Sums of squares for the gap of a qutrit chain with a matrix-product ground state

On an infinite chain with the states |0⟩, |1⟩, |2⟩, Ω has amplitudes ⋯A(s₁)A(s₂)⋯, where
A(0) = [[2,−1], [1,1]]
A(1) = [[2,1], [−1,−3]]
A(2) = [[2,2], [−2,1]]
In H = Σhᵢ, each h projects 2 adjacent sites on the kernel of their density matrix in Ω. Bound the bulk gap Δ.

All bounds are rounded outwards (lower ones down, upper ones up). The percentage width comes from the printed bounds, as does the percentage after “at least”, which is rounded down.

The entries of A(s₁)A(s₂) give the 2-site states that occur in Ω:
(1,1): 3|00⟩ + 5|01⟩ + 6|02⟩ + 5|10⟩ + 3|11⟩ + 2|12⟩ + 6|20⟩ + 2|21⟩
(1,2): −3|00⟩ + 5|01⟩ + 3|02⟩ − |10⟩ − |11⟩ + 5|12⟩ − 4|21⟩ + 6|22⟩
(2,1): 3|00⟩ + |01⟩ − 5|10⟩ + |11⟩ + 4|12⟩ − 3|20⟩ − 5|21⟩ − 6|22⟩
(2,2): −2|01⟩ + 3|02⟩ − 2|10⟩ + 8|11⟩ − 5|12⟩ + 3|20⟩ − 5|21⟩ − 3|22⟩
They span 4 of 9 dimensions. Products of length 2 span all 2×2 matrices and 3 sites have exactly 4 zero-energy states. So on any longer stretch those differ only by their end indices, and Ω is the infinite chain's only one. The range of h is the orthogonal complement, spanned by these vectors:
|01⟩ + |02⟩ − |10⟩ − |12⟩ − |20⟩ + |21⟩
|01⟩ − 2|02⟩ − |10⟩ + 2|20⟩
2|00⟩ + 2|01⟩ − |02⟩ + |10⟩ − 3|11⟩ − 3|12⟩ + |20⟩ − 3|21⟩
2|00⟩ − 4|01⟩ + 2|02⟩ − 2|10⟩ + 2|12⟩ + |20⟩ + |21⟩ + 2|22⟩
5|00⟩ − 2|02⟩ + 3|11⟩ − 2|20⟩ + 4|22⟩

The transfer map E(X) = ΣA(s)XA(s)ᵀ is [[12,4,4,6], [−4,−2,−6,−2], [−4,−6,−2,−2], [6,2,2,11]] on X₁₁,X₁₂,X₂₁,X₂₂. From (x − 4)(x − 16)(x² + x − 32) = 0 its top eigenvalue is λ = 16, with left eigenvector L = [[4,1], [1,4]] and right R = [[4,−1], [−1,4]]. The next in modulus is −6.18, so the correlation length is 1.05.

One site has density matrix [[21,3,0], [3,29,0], [0,0,30]]/80. A single mode Σₓe^(ikx)(Oₓ − ⟨O⟩)Ω is orthogonal to Ω, so Δ is at most its energy f/S, where f and S are the Fourier sums over all x of ⟨O₀†HOₓ⟩ and of the connected Cₓ = ⟨O₀†Oₓ⟩. Cₓ and S come from unrounded values:
O | ⟨O⟩ | C₀, C₁, C₂ | f | k | S | Δ ≤
|0⟩⟨0| | 21/80 | 0.194, 27/3200, 0.0163 | 0.271 + 0.0345 cos k | π | 0.214 | 1.11
|0⟩⟨1| | 3/80 | 0.361, 3/200, 93/3200 | 0.537 + 0.0194 cos k | 0 | 0.457 | 1.22
|0⟩⟨2| | 0 | 3/8, 207/2560, 0.0248 | 0.485 + 0.0472 cos k | 0 | 3/5 | 0.887
|1⟩⟨0| | 3/80 | 0.261, 3/200, 93/3200 | 0.347 + 0.0170 cos k | 0 | 0.357 | 1.02
|1⟩⟨1| | 29/80 | 0.231, 27/3200, 0.0163 | 0.3159 − 0.03781 cos k | 0 | 0.2851 | 0.976
|1⟩⟨2| | 0 | 3/8, −57/2560, 0.0360 | 0.3975 − 0.02052 cos k | π | 0.5158 | 0.811
|2⟩⟨0| | 0 | 21/80, 207/2560, 0.0248 | 0.2359 + 0.02338 cos k | 0 | 39/80 | 0.532
|2⟩⟨1| | 0 | 29/80, −57/2560, 0.0360 | 0.3258 − 0.02330 cos k | π | 0.5033 | 0.694
|2⟩⟨2| | 3/8 | 15/64, 0, 0 | 130269/386498 + (20793/772996) cos k | π | 15/64 | 176/133
Optimizing a plane wave of one tensor B that replaces the A's on 1, 2, 3, 4, 5 sites (8, 24, 72, 216, 648 parameters, 2 s) gives Δ ≤ 0.275, 0.2615, 0.2610, 0.2609, 0.2609 at k = π.

A short certificate, checked exactly, is M = 0.5{h₁,h₂} + 0.5{h₂,h₃} + {h₁,h₃} + 0.2h₁ + 0.47h₂ + 0.2h₃ ≥ 0, with h² = h. The anticommutators have total weight 1 at each distance up to 2, as in H², and farther terms commute and have products ≥ 0. So the translates of M add up to at most H² − 0.13H, and Δ ≥ 0.13.

Lower bounds. Let εₘ be the least nonzero level of m consecutive terms with open ends. Terms more than 1 apart commute, so their products are ≥ 0, and ‖h‖ ≤ 1. Squaring the block and adding its translates, as Knabe did, then gives Δ ≥ (mεₘ − 1)/(m − 1). Gosset and Mozgunov's weights j(m + 1 − j) on the terms give (25/21)(ε₄ − 1/5) at m = 4. More flexibly, a semidefinite program makes Σᵢⱼhᵢhⱼ/(m − |i − j|) − γΣhᵢ/m + Y⊗1 − 1⊗Y ≥ 0 on the block, where Y acts on the excited states of m − 1 terms, within each class of strings that they connect. Over all translates Y cancels and only distant products are missing, so H² ≥ γH and Δ ≥ γ.
m | largest matrix | εₘ ≥ | Knabe | Gosset–Mozgunov | unknowns in Y | γ | seconds
2 | 27 | 0.3363 | none | none | 15 | fails (≈ −0.13) | 0.01
3 | 81 | 0.3242 | none | 0.0336 | 276 | 0.237 | 0.1
4 | 243 | 0.3097 | 0.0796 | 0.130 | 3003 | 0.2588 | 8

What mattered at m = 3. Each version of that inequality is limited by a worst block state (uncertified), whose products at distance 0, 1, … add up to about the best γ, in units of its energy. With Y = 0 it has 23, 54, 23% of its energy on successive terms, whereas Y forces equal shares.
version | products by distance | γ
Y = 0 | 1.0000, −1.0303, 0.0796 | 0.0492
no products beyond distance 1 | 1.0000, −0.9990 | 0.00104
full | 1.000, −0.803, 0.041 | 0.237

So 0.2588 ≤ Δ ≤ 0.2609, a width of 0.80% of the upper bound. The level ε₄ exceeds Δ by at least 18%. A ring of 9 sites has gap 0.292 (uncertified), but these bounds are for the infinite chain.